Cutting an eight-site piece of the triangular lattice into fragments: lower bounds in the Hubbard model

The sites, with one orbital each, lie on a triangular grid:

 1   2   3   4
   5   6   7
     8

The 13 nearest-neighbour bonds are 1–2–3–4, 5–6–7, 1–5, 2–5, 2–6, 3–6, 3–7, 4–7, 5–8 and 6–8. The Hamiltonian is H = −t Σ hᵢⱼ + U Σ nᵢ↑nᵢ↓, where hᵢⱼ = Σσ (c†ᵢσ cⱼσ + h.c.) hops along a bond. Here t = 1 and U = 4, so energies are in units of t.

We bound E₀, the lowest energy of this finite lattice model with six electrons, using interacting pieces of at most six sites.

Bounds are rounded outwards (lower ones down, upper ones up), unless marked “about”. Gaps and percentages come from the printed numbers.

From above, the best determinant found, which breaks spin symmetry with |n↑ − n↓| up to 0.66, gives −7.957 and a Lanczos vector of spin 0 over 3136 determinants gives E₀ ≤ −8.961, with a hopping energy of −10.9. For a lower bound, put xᵢ = nᵢ − 1 and qᵢ = xᵢ²/2. Since Σxᵢ = −2, the on-site terms equal 4Σqᵢ − 4, and any multiple μ(Σxᵢ + 2) can be subtracted. If H is cut into pieces, E₀ is at least the sum of their lowest eigenvalues, each taken over all electron numbers N and spins S (Anderson's bound).

Start with the bonds. Each term is shared equally among those of the 13 pieces that contain it. Here μ = −3, which leaves a constant of 2. Like pieces share a row.

piece | how many | N, S | energy ≥
−h₁₂ + 2q₁ + q₂ + (3/2)x₁ + (3/4)x₂ | 4 | 2, 0 | −1.450
−h₂₃ + q₂ + q₃ + (3/4)(x₂ + x₃) | 2 | 2, 0 | −1.562
−h₂₆ + q₂ + 0.8q₆ + 0.75x₂ + 0.6x₆ | 3 | 2, 0 | −1.604
−h₃₇ + q₃ + (4/3)q₇ + (3/4)x₃ + x₇ | 1 | 2, 0 | −1.509
−h₄₇ + 2q₄ + (4/3)q₇ + (3/2)x₄ + x₇ | 1 | 1, 1/2 | −1.421
−h₆₇ + 0.8q₆ + (4/3)q₇ + 0.6x₆ + x₇ | 1 | 2, 0 | −1.560
−h₆₈ + 0.8q₆ + 2q₈ + 0.6x₆ + 1.5x₈ | 1 | 2, 0 | −1.517

So E₀ ≥ 2 − 4×1.450 − 2×1.562 − 3×1.604 − 1.509 − 1.421 − 1.560 − 1.517 = −17.743. The pieces' ground states disagree: ⟨q₄⟩ is 0.179 in {3, 4} but 0.271 in {4, 7} (the trial state has 0.201). Moving a little of a term to the piece where it contributes the higher energy raises the sum.

The next table tunes the shares, then adds a free-electron piece that spans the whole graph (its minimum is −Σ|one-electron levels|), and then lets overlapping pieces trade terms Sᵢ·Sⱼ, xᵢxⱼ and longer hops that cancel in the sum. Each entry has its own tuned μ. A piece that lies inside a larger one is dropped.

pieces | how many | sites in each | equal | tuned | free piece | trades | gap/hopping energy | seconds
bonds | 13 | 2 | −17.487 | −17.057 | −11.137 | −11.137 | 20% | 1
stars (a site and its neighbours) | 4 | 5–6 | −10.194 | −9.360 | −9.360 | −9.294 | 3.1% | 7.8
connected triples | 22 | 3 | −14.767 | −13.284 | −10.858 | −10.407 | 13% | 7.0
triangles | 6 | 3 | −13.796 | −13.352 | −10.863 | −10.863 | 17% | 1.3
connected sets of four | 32 | 4 | −13.034 | −10.285 | −10.104 | −9.786 | 7.6% | 25
fused triangles (joined in pairs where they share a bond) | 5 | 4 | −11.389 | −10.423 | −10.142 | −9.922 | 8.8% | 0.9

For the stars, the three steps remove 68%, 0% and 5% of the equal shares' gap. Without the free piece, the tuned bonds, connected triples and triangles do worse than simply dropping U, which gives about −12.12.

Here is a whole certificate on the stars, with the shares from the column “tuned” rounded. Here μ = −1.26, which leaves a constant of −1.48. A piece's slack is its mean in the trial state less its bound.

piece | copies | N, S | energy ≥ | slack
−0.38h₁₂ − 0.24h₁₅ − 0.21(h₂₃ + h₅₆) − 0.22h₂₅ − 0.13h₂₆ − 0.09h₃₆ + 1.25q₁ + 1.61q₂ + 0.06(q₃ + q₆) + 0.59q₅ + 0.33x₁ + 0.34x₂ + 0.07x₃ + 0.15x₅ + 0.03x₆ | 1 | 4, 0 | −0.868 | 0.055
−0.62h₁₂ − 0.76h₁₅ − 0.44h₂₅ − 0.59h₂₆ − 0.33h₅₆ − 0.73h₅₈ − 0.41h₆₈ + 2.75q₁ + 1.86q₂ + 2.48q₅ + 0.65q₆ + 2.26q₈ + 0.93x₁ + 0.59x₂ + 0.75x₅ + 0.28x₆ + 0.8x₈ | 1 | 3, 1/2 | −2.360 | 0.142
−0.52(h₂₃ + h₃₆) − 0.05h₂₆ − (h₃₄ + h₄₇) − 0.81h₃₇ − 0.66h₆₇ + 0.07q₂ + 3.21q₃ + 4q₄ + 0.42q₆ + 3.56q₇ + 0.15x₂ + 0.87x₃ + 1.26x₄ + 0.16x₆ + x₇ | 1 | 4, 1 | −2.832 | 0.094
−0.27(h₂₃ + h₅₈) − 0.34(h₂₅ + h₆₇) − 0.23h₂₆ − 0.39h₃₆ − 0.19h₃₇ − 0.46h₅₆ − 0.59h₆₈ + 0.46q₂ + 0.73q₃ + 0.93q₅ + 2.87q₆ + 0.44q₇ + 1.74q₈ + 0.18x₂ + 0.32x₃ + 0.36x₅ + 0.79x₆ + 0.26x₇ + 0.46x₈ | 1 | 5, 1/2 | −1.828 | 0.115

So E₀ ≥ −1.48 − 0.868 − 2.360 − 2.832 − 1.828 = −9.368. The slacks add up to 0.406, which is this certificate's gap up to rounding, and 35% of that lies in the piece on {1, 2, 5, 6, 8}. The best entry in the table of all the cuts gives −9.294 ≤ E₀ ≤ −8.961.